A decomino in the magnetic field B = 2

· ■ ■ · ·
■ ■ ■ · ·
■ ■ ■ ■ ■

These unit squares have the origin at the picture's lower left corner. Bound the lowest eigenvalue λ₁ of the continuum (−i∇ − A)², with curl A = B and hard walls.

Bounds, including that on |A|, are rounded outwards (lower ones down, upper ones up). Percentages come from the printed bounds.

The flux is 2×10/2π = 3.18 quanta. Take A = B(−0.6y + 0.7, 0.4x − 1).

hull corner | A/B | squared
(0, 0) | (0.7, −1) | 1.49
(5, 0) | (0.7, 1) | 1.49
(5, 1) | (0.1, 1) | 1.01
(3, 3) | (−1.1, 0.2) | 1.25
(1, 3) | (−1.1, −0.6) | 1.57
(0, 2) | (−0.5, −1) | 1.25

So |A| ≤ 1.26B, and by the triangle inequality no √λₙ moves faster than 1.26 per unit of B. If the bound so carried for level n exceeds Ritz value n − 1, Lehmann–Goerisch restores tight lower bounds below n. Each step thus spends at least one level. At B = 0, where Lehmann–Goerisch starts the chain from Liu's bound on a higher level, 2.6858 ≤ λ₁ ≤ 2.6861. Each row carries one bound to the next field, checks it against the Ritz value below it, and encloses λ₁ there.

at the old B | new B | carried bound | Ritz | λ₁
λ₃₁ ≥ 48.88 | 0.02 | (√48.88 − 0.0252)² ≥ 48.52 | λ₃₀ ≤ 46.60 | 2.685 to 2.687
λ₂₉ ≥ 45.05 | 0.04 | (√45.05 − 0.0252)² ≥ 44.71 | λ₂₈ ≤ 43.92 | 2.686 to 2.687
λ₂₅ ≥ 41.49 | 0.06 | (√41.49 − 0.0252)² ≥ 41.16 | λ₂₄ ≤ 40.24 | 2.686 to 2.687
λ₂₄ ≥ 39.84 | 0.08 | (√39.84 − 0.0252)² ≥ 39.52 | λ₂₃ ≤ 38.96 | 2.686 to 2.687
λ₂₃ ≥ 38.28 | 0.14 | (√38.28 − 0.0756)² ≥ 37.35 | λ₂₂ ≤ 36.54 | 2.688 to 2.689
λ₂₀ ≥ 35.10 | 0.42 | (√35.10 − 0.3528)² ≥ 31.04 | λ₁₉ ≤ 30.50 | 2.706 to 2.707
λ₁₇ ≥ 29.46 | 0.52 | (√29.46 − 0.126)² ≥ 28.10 | λ₁₆ ≤ 27.75 | 2.717 to 2.718
λ₁₆ ≥ 27.55 | 0.64 | (√27.55 − 0.1512)² ≥ 25.98 | λ₁₅ ≤ 25.83 | 2.733 to 2.734
λ₁₅ ≥ 25.58 | 0.7 | (√25.58 − 0.0756)² ≥ 24.82 | λ₁₄ ≤ 24.60 | 2.743 to 2.744
λ₁₄ ≥ 24.43 | 0.8 | (√24.43 − 0.126)² ≥ 23.20 | λ₁₃ ≤ 22.81 | 2.760 to 2.761
λ₁₃ ≥ 22.67 | 0.92 | (√22.67 − 0.1512)² ≥ 21.25 | λ₁₂ ≤ 20.98 | 2.784 to 2.785
λ₁₂ ≥ 20.92 | 0.98 | (√20.92 − 0.0756)² ≥ 20.23 | λ₁₁ ≤ 19.93 | 2.797 to 2.798
λ₁₁ ≥ 19.87 | 1.14 | (√19.87 − 0.2016)² ≥ 18.11 | λ₁₀ ≤ 17.96 | 2.836 to 2.838
λ₁₀ ≥ 17.91 | 1.26 | (√17.91 − 0.1512)² ≥ 16.65 | λ₉ ≤ 16.51 | 2.869 to 2.871
λ₉ ≥ 16.44 | 1.46 | (√16.44 − 0.252)² ≥ 14.45 | λ₈ ≤ 14.36 | 2.932 to 2.933
λ₈ ≥ 14.25 | 1.5 | (√14.25 − 0.0504)² ≥ 13.87 | λ₇ ≤ 13.79 | 2.945 to 2.946
λ₇ ≥ 13.74 | 1.68 | (√13.74 − 0.2268)² ≥ 12.11 | λ₆ ≤ 11.92 | 3.010 to 3.011
λ₆ ≥ 11.90 | 1.82 | (√11.90 − 0.1764)² ≥ 10.71 | λ₅ ≤ 10.61 | 3.065 to 3.066
λ₅ ≥ 10.55 | 1.88 | (√10.55 − 0.0756)² ≥ 10.06 | λ₄ ≤ 9.954 | 3.090 to 3.091
λ₄ ≥ 9.883 | 2 | (√9.883 − 0.1512)² ≥ 8.955 | λ₃ ≤ 7.255 | 3.14244 to 3.14272

After 20 steps with 1041 quintic functions (10 s), 3.14244 ≤ λ₁ ≤ 3.14272, a width of 0.061% of the magnetic shift, which is about 3.14272 − 2.6858 = 0.45692. Also 5.148 ≤ λ₂ ≤ 5.149 and 7.252 ≤ λ₃ ≤ 7.255. The Landau bound λ₁ ≥ B reaches 64% of λ₁, and the diamagnetic bound, which is the field-free 2.6858, reaches 85%. Uncertified, the field-free state has the position covariance C ≈ [0.274, 0.046; 0.046, 0.266], so its shift B² det C/tr C ≈ 0.524 in the best linear gauge is 1.15 times the true one.